A vacancy with 9 nuclei, in a field

An electron spin 1/2 has H = 60 Sᶻ + Σ A S·I (model values, MHz) with 3 × ¹⁴N (I = 1, A = 8) and 6 × ¹⁴N (I = 1, A = 6). Bound the lowest energy E at M = Sᶻ + Σ Iᶻ = −7/2, 1/2 and 13/2.

Bounds are rounded outwards (lower ones down, upper ones up), and the pieces' minima and the coefficients in Hψ/ψ are rounded down. Gains and percentages come from the printed bounds.

A star of bonds has no sign problem, so by Perron–Frobenius each group's total spin K is maximal in the lowest state, K = (3, 6). Give each a piece A S·K + βSᶻ − μm, with m = Sᶻ + Kᶻ. These sum to H − μM if Σβ = 60 + μ, and then E ≥ μM + the sum of their minima. Their lower Breit–Rabi levels are −A/4 − μm − ½√(A²(K+½)² + 2Aβm + β²), or AK/2 ± β/2 − μm in the stretched states m = ±(K+½). With μ = 0, β = (35, 25) gives E ≥ −31.194 − 32.306 = −63.5 at every M.

Barta's bound is E ≥ min Hψ/ψ for any ψ > 0, with the off-diagonal elements made negative. View a group as 2K qubits with n up, and take ψ = Π zⁿ. To the diagonal energy, flip-flops add −Σ|A|z(2K − n)/2 with the electron up, and −Σ|A|n/(2z) with it down.

M = −7/2. The basis state Sᶻ = −1/2, Kᶻ = (3, −6) gives E ≤ −(60 + 8×3 − 6×6)/2 = −24. With μ = −2.8 the minima are:
  A = 8, β = 21, at m = −1/2: −2 − 1.4 − ½√(28² − 168 + 21²) ≥ −19.656
  A = 6, β = 36.2, at m = −7/2: −1.5 − 9.8 − ½√(39² − 1520.4 + 36.2²) ≥ −29.405
So E ≥ −19.656 − 29.405 + 9.8 = −39.261. With z = (1.54, 0.835), Hψ/ψ is at least:
  electron up, Σn = 5: −67.02 + 10.16n₁ + 5.505n₂, least at (0, 5): −39.495
  electron down, Σn = 6: 0 − 6.598n₁ − 6.593n₂, least at (6, 0): −39.588
So E ≥ −39.588 by Barta. Diagonalizing 13 states certifies [−36.6516, −36.6515], with ⟨Kᶻ⟩ ≈ (−0.51, −2.72).

M = 1/2. The basis state Sᶻ = −1/2, Kᶻ = (3, −2) gives E ≤ −(60 + 8×3 − 6×2)/2 = −36. With μ = −2.1 the minima are:
  A = 8, β = 20, at m = 1/2: −2 + 1.05 − ½√(28² + 160 + 20²) ≥ −19.281
  A = 6, β = 37.9, at m = −1/2: −1.5 − 1.05 − ½√(39² − 227.4 + 37.9²) ≥ −28.675
So E ≥ −19.281 − 28.675 − 1.05 = −49.006. With z = (2.27, 2.62), Hψ/ψ is at least:
  electron up, Σn = 9: −148.8 + 13.08n₁ + 10.86n₂, least at (0, 9): −51.06
  electron down, Σn = 10: 0 − 5.763n₁ − 4.146n₂, least at (6, 4): −51.162
So E ≥ −51.162 by Barta. Diagonalizing 14 states certifies [−46.6691, −46.6690], with ⟨Kᶻ⟩ ≈ (0.88, −0.02).

M = 13/2. The basis state Sᶻ = −1/2, Kᶻ = (3, 4) gives E ≤ −(60 + 8×3 + 6×4)/2 = −54. With μ = −1.7 the minima are:
  A = 8, β = 18, at m = 5/2: −2 + 4.25 − ½√(28² + 720 + 18²) ≥ −19.128
  A = 6, β = 40.3, at m = 7/2: −1.5 + 5.95 − ½√(39² + 1692.6 + 40.3²) ≥ −30.327
So E ≥ −19.128 − 30.327 − 11.05 = −60.505. With z = (8.93, 12.2), Hψ/ψ is at least:
  electron up, Σn = 15: −653.52 + 39.72n₁ + 39.6n₂, least at (3, 12): −59.16
  electron down, Σn = 16: 0 − 4.448n₁ − 3.246n₂, least at (6, 10): −59.148
So E ≥ −59.16 by Barta. Diagonalizing 7 states certifies [−58.3567, −58.3566], with ⟨Kᶻ⟩ ≈ (2.53, 4.43).

Each bound's distance from the upper end of E's enclosure, relative to that end's gain below the basis state. The last two bounds optimize a log ψ that is quadratic in the n's:
M | gain | pieces | Barta | quadratic, lower | quadratic, upper
−7/2 | 12.6515 | 21% | 23% | −36.678 (0.21%) | −36.6515 (<0.01%)
1/2 | 10.669 | 22% | 42% | −46.734 (0.61%) | −46.6688 (<0.01%)
13/2 | 4.3566 | 49% | 18% | −58.397 (0.93%) | −58.3564 (<0.01%)